Ground-state bootstrap of an anharmonic well in a magnetic field

A spinless particle of unit mass and charge moves in ℝ², with ħ = 1, in a uniform field B = 1 across the plane. H = ½(p − A)² + V, with A = ½B(−y, x) and
  V = x² + 0.25x⁴ + 2y² + 0.5y⁴ − 0.5x²y².
Bound the ground energy E₀ on both sides.

Bounds, including those on V and trial energies, are rounded outwards (lower ones down, upper ones up). Widths and growth factors come from the printed numbers, and keep two significant digits.

Expanded,
  H = 0.5p_x² + 0.5p_y² − 0.5xp_y + 0.5yp_x + 0.25x⁴ − 0.5x²y² + 0.5y⁴ + 1.125x² + 2.125y².
Means are averaged over the symmetries (x, y) → (−x, −y); y → −y with complex conjugation. The equations of motion are
  i[H, x] = p_x + 0.5y
  i[H, y] = p_y − 0.5x
  i[H, p_x] = 0.5p_y − x³ + xy² − 2.25x
  i[H, p_y] = −0.5p_x + x²y − 2y³ − 4.25y
and stationarity gives
  O = xy: ⟨xp_y⟩ + ⟨yp_x⟩ − 0.5⟨x²⟩ + 0.5⟨y²⟩ = 0
  O = xp_x: ⟨p_x²⟩ + 0.5⟨xp_y⟩ + 0.5⟨yp_x⟩ − ⟨x⁴⟩ + ⟨x²y²⟩ − 2.25⟨x²⟩ = 0
  O = yp_y: ⟨p_y²⟩ − 0.5⟨xp_y⟩ − 0.5⟨yp_x⟩ + ⟨x²y²⟩ − 2⟨y⁴⟩ − 4.25⟨y²⟩ = 0
No operator lowers the ground energy, so ⟨O†[H, O]⟩ ≥ 0:
  O = x − iy: −⟨xp_y⟩ + ⟨yp_x⟩ + 0.5⟨x²⟩ + 0.5⟨y²⟩ + 1 ≥ 0
  O = p_x + ip_y: −0.5⟨p_x²⟩ − 0.5⟨p_y²⟩ + ⟨x³p_y⟩ + ⟨x²yp_x⟩ − ⟨xy²p_y⟩ − 2⟨y³p_x⟩ + 2.25⟨xp_y⟩ − 4.25⟨yp_x⟩ + ⟨x²⟩ + 2.5⟨y²⟩ + 3.25 ≥ 0
  O = p_x − ip_y: 0.5⟨p_x²⟩ + 0.5⟨p_y²⟩ − ⟨x³p_y⟩ − ⟨x²yp_x⟩ + ⟨xy²p_y⟩ + 2⟨y³p_x⟩ − 2.25⟨xp_y⟩ + 4.25⟨yp_x⟩ + ⟨x²⟩ + 2.5⟨y²⟩ + 3.25 ≥ 0
  O = p_x − ix: −⟨p_x²⟩ + 0.5⟨xp_y⟩ − 0.5⟨yp_x⟩ − ⟨x⁴⟩ + ⟨x²y²⟩ − 0.75⟨x²⟩ − 0.5⟨y²⟩ + 1.625 ≥ 0
  O = p_y − iy: −⟨p_y²⟩ + 0.5⟨xp_y⟩ − 0.5⟨yp_x⟩ + ⟨x²y²⟩ − 2⟨y⁴⟩ − 0.5⟨x²⟩ − 1.25⟨y²⟩ + 2.625 ≥ 0
Products of x and p are Weyl-ordered.

The lowest Landau level and V ≥ −0.001, which a sum of squares proves, give E₀ ≥ 0.499. With mixed moments, H equals 1.785 + Σ v†Gv, where the positive pivots of G's Gaussian elimination show that it is a sum of squares:
  v = (y², x², 1), G = [0.5, −0.25, −0.035; −0.25, 0.25, −0.024; −0.035, −0.024, 0.0245], pivots ≈ 0.50, 0.13, 0.0083
    v†Gv = 0.25x⁴ − 0.5x²y² + 0.5y⁴ − 0.048x² − 0.07y² + 0.0245
  v = (p_y, ip_x, iy, x), G = [0.5, −0.138, −1.046, −0.25; −0.138, 0.5, 0.25, 0.7635; −1.046, 0.25, 2.195, 0.4648; −0.25, 0.7635, 0.4648, 1.173], pivots ≈ 0.50, 0.46, 0.0035, 0.0038
    v†Gv = 0.5p_x² + 0.5p_y² − 0.5xp_y + 0.5yp_x + 1.173x² + 2.195y² − 1.8095
So E₀ ≥ 1.785.

By themselves, squares O†O with O above weight 2 add nothing, since their leading terms can't cancel. They count in the rows that impose both ⟨O†O⟩ ≥ 0 and ⟨O†[H, O]⟩ ≥ 0. The weights are 1 for x and y and 2 for each momentum. The table has the least and greatest ⟨H⟩ that the constraints allow, for all O up to a weight, from exactly checked semidefinite duals. The width between them is relative to E₀ − min V ≈ 1.89.

constraints | free moments | lower | upper | width | seconds
squares only | 9 | 1.795 | none | — | 0.01
both, weight 2 | 7 | 1.795 | 2.04 | 0.13 | 0.02
both, weight 3 | 15 | 1.89167 | 1.8961 | 0.0023 | 0.05
both, weight 4 | 24 | 1.89188596 | 1.891900 | 7.4×10⁻⁶ | 0.1
both, weight 5 | 39 | 1.89188657 | 1.89188658 | 5.3×10⁻⁹ | 0.4

A trial state with 46 oscillator states a mode gives E₀ ≤ 1.89188658. With constraints left out at weight 3, each bound's distance from the opposite end of the best interval, [1.89188657, 1.89188658], grows by the factor in brackets:

restriction | lower | upper
momenta appear in no product | 1.8905 (×6.4) | 2.04 (×35)
no O above weight 2 mixes variables | 1.8880 (×18) | 1.9016 (×2.3)
⟨O†[H, O]⟩ ≥ 0 only to weight 2, stationarity kept | 1.795 (×450) | 2.04 (×35)
⟨O†O⟩ only to weight 2 | 1.795 (×450) | 2.04 (×35)

With ⟨H⟩ at most the trial state's energy, the constraints bound other means, beside uncertified values.

mean of | certified at weight 3 | an optimum with squares only
L = xp_y − yp_x | [0.00678, 0.00718] | 0.0081
x² + y² | [0.51630, 0.51699] | 0.57
x² − y² | [0.0805, 0.0817] | 0.096
(x² + y²)² | [0.5273, 0.5315] | 0.32

The trial states (x + iy)ᵐ exp(−(x² + y²)/4v) have energies
  m = 0: 0.25/v + 3.25v + 1.75v² ≤ 1.922 at v = 0.25
  m = 1: 0.5/v − 0.5 + 6.5v + 5.25v² ≤ 3.446 at v = 0.24
At B = 0, weight 3 and a trial state put the ground energy in [1.82786, 1.82811], so the diamagnetic shift is in [0.063776, 0.064027]. In other fields, at weight 3:

B | E₀ | ⟨xp_y − yp_x⟩
0.5 | [1.8440, 1.8486] | [0.0027, 0.0048]
1.5 | [1.9688, 1.9731] | [0.0091, 0.0119]
2 | [2.0726, 2.0765] | [0.0118, 0.0150]